Hydrogen in a hard sphere with a cubic field

In atomic units and without spin, H = ½p² − 1/r + 20(x⁴ + y⁴ + z⁴ − 3x²y² − 3y²z² − 3z²x²) in the continuum ball r < 1, with ψ = 0 at its wall. Enclose E, the lowest level with L_z ≡ 1 mod 4 and even parity in z. Levels are counted within that sector.

Bounds are rounded outwards (lower ones and floors down, upper ones up). Gaps come from the printed numbers.

Split off U = 20(x⁴ + y⁴ + z⁴ − 3x²y² − 3y²z² − 3z²x²), which is at least −40/3 in the ball. The rest separates, and local energies bound its first levels:
level | orbital (m) | at least | with U = −40/3
1 | 2p (1) | 8.22 | −5.12
2 | 4f (−3) | 22.89 | 9.55
3 | 4f (1) | 22.89 | 9.55
4 | 3p (1) | 27.47 | 14.13
5 | 6h (−3) | 42.37 | 29.03

Try f = r(1 − r)Y(1, 1), where Y(ℓ, m) are normalized spherical harmonics with Condon–Shortley signs.
  (x⁴ + y⁴ + z⁴ − 3x²y² − 3y²z² − 3z²x²)Y(1, 1) = r⁴[−(√14/21)Y(3, 1) − (√210/63)Y(3, −3) + (5√462/462)Y(5, 5) + (√55/33)Y(5, 1) + (√2310/1386)Y(5, −3)], and ⟨r⁴⟩ = 7/33.
With ⟨½p²⟩ = 21/2 and ⟨1/r⟩ = 7/4, E ≤ 10.5 − 1.75 ≤ 8.75, and the variance is 37.80. Temple's bound E ≥ ⟨H⟩ − variance/(ρ − ⟨H⟩) needs a floor ρ under level 2 but above ⟨H⟩, and 9.55 is one.

To raise it, replace U by sU − (40/3)(1 − s), so that every level rises with s. A floor ρ for one level then stays valid at larger s. There, each negative root of (H − ρ)v = μ(H − ρ)²v in a basis gives a floor ρ + 1/μ for one of the levels below (Lehmann). With 168 polynomials, and each s chosen beforehand from their Ritz values:
s | floor used | new floors, from level 1 | seconds, given the matrices
1 | 29.03 for level 5 | 8.06, 22.47, 23.39, 27.56 | 0.01
With ρ = 22.47 as the floor for level 2, the single function f gives E ≥ 8.750 − 37.80/13.72 ≥ 5.9. Two orthogonal functions, each normalized, do better:
function | row of H | row of H² | coefficient
r(1 − r)Y(1, 1) | 8.750, 3.292 | 114.361, 237.252 | 5
r(1 − r)(r − 5/8)Y(1, 1) | 3.292, 30.450 | 237.252, 1474.229 | −1
That mixture has ⟨H⟩ ≈ 216.28/26 ≈ 8.318, ⟨H²⟩ ≈ 1960.734/26 ≈ 75.413 and variance 6.22, so 7.87 ≤ E ≤ 8.32.

Lehmann's lower bound is Temple's for the best mixture. Here it and Ritz's upper bound use polynomials in r, x, y and z that vanish at the wall, and Δ ≈ 14.4 is the distance to level 2.
degree | functions | Lehmann from 9.55 | Lehmann from 22.47 | Ritz | gap/Δ | seconds, given the matrices
2 | 1 | −39 | 5.9 | 8.8 | 0.20 | 0.004
3 | 2 | 3.8 | 7.88 | 8.27 | 0.027 | 0.004
4 | 5 | 5.8 | 7.94 | 8.14 | 0.014 | 0.004
5 | 8 | 6.5 | 7.97 | 8.13 | 0.011 | 0.004
6 | 14 | 7.27 | 8.013 | 8.081 | 0.0047 | 0.004
8 | 30 | 8.048 | 8.0674 | 8.0694 | 1.4e-4 | 0.004
10 | 55 | 8.0655 | 8.06880 | 8.06916 | 2.5e-5 | 0.005
12 | 91 | 8.069086 | 8.0691264 | 8.0691309 | 3.1e-7 | 0.009

The best function has ⟨x⁴ + y⁴ + z⁴ − 3x²y² − 3y²z² − 3z²x²⟩ ≈ −0.0150 (f has 0), and its largest weights are 0.9926 on Y(1, 1), 0.0036 on Y(3, −3), 0.0021 on Y(3, 1), 8.3e-4 on Y(5, 1) and 7.8e-4 on Y(5, 5) (uncertified).

Scaling the applied field:
factor | steps in s | level 2's floor before | after | lower | upper
0.1 | 0 | 21.55 | 21.55 | 8.2215 | 8.2216
0.3 | 1 | 18.89 | 22.79 | 8.2086 | 8.2087
0.7 | 1 | 13.55 | 22.62 | 8.1464 | 8.1465
1 | 1 | 9.55 | 22.47 | 8.0691 | 8.0692
1.3 | 2 | 5.55 | 22.30 | 7.9662 | 7.9663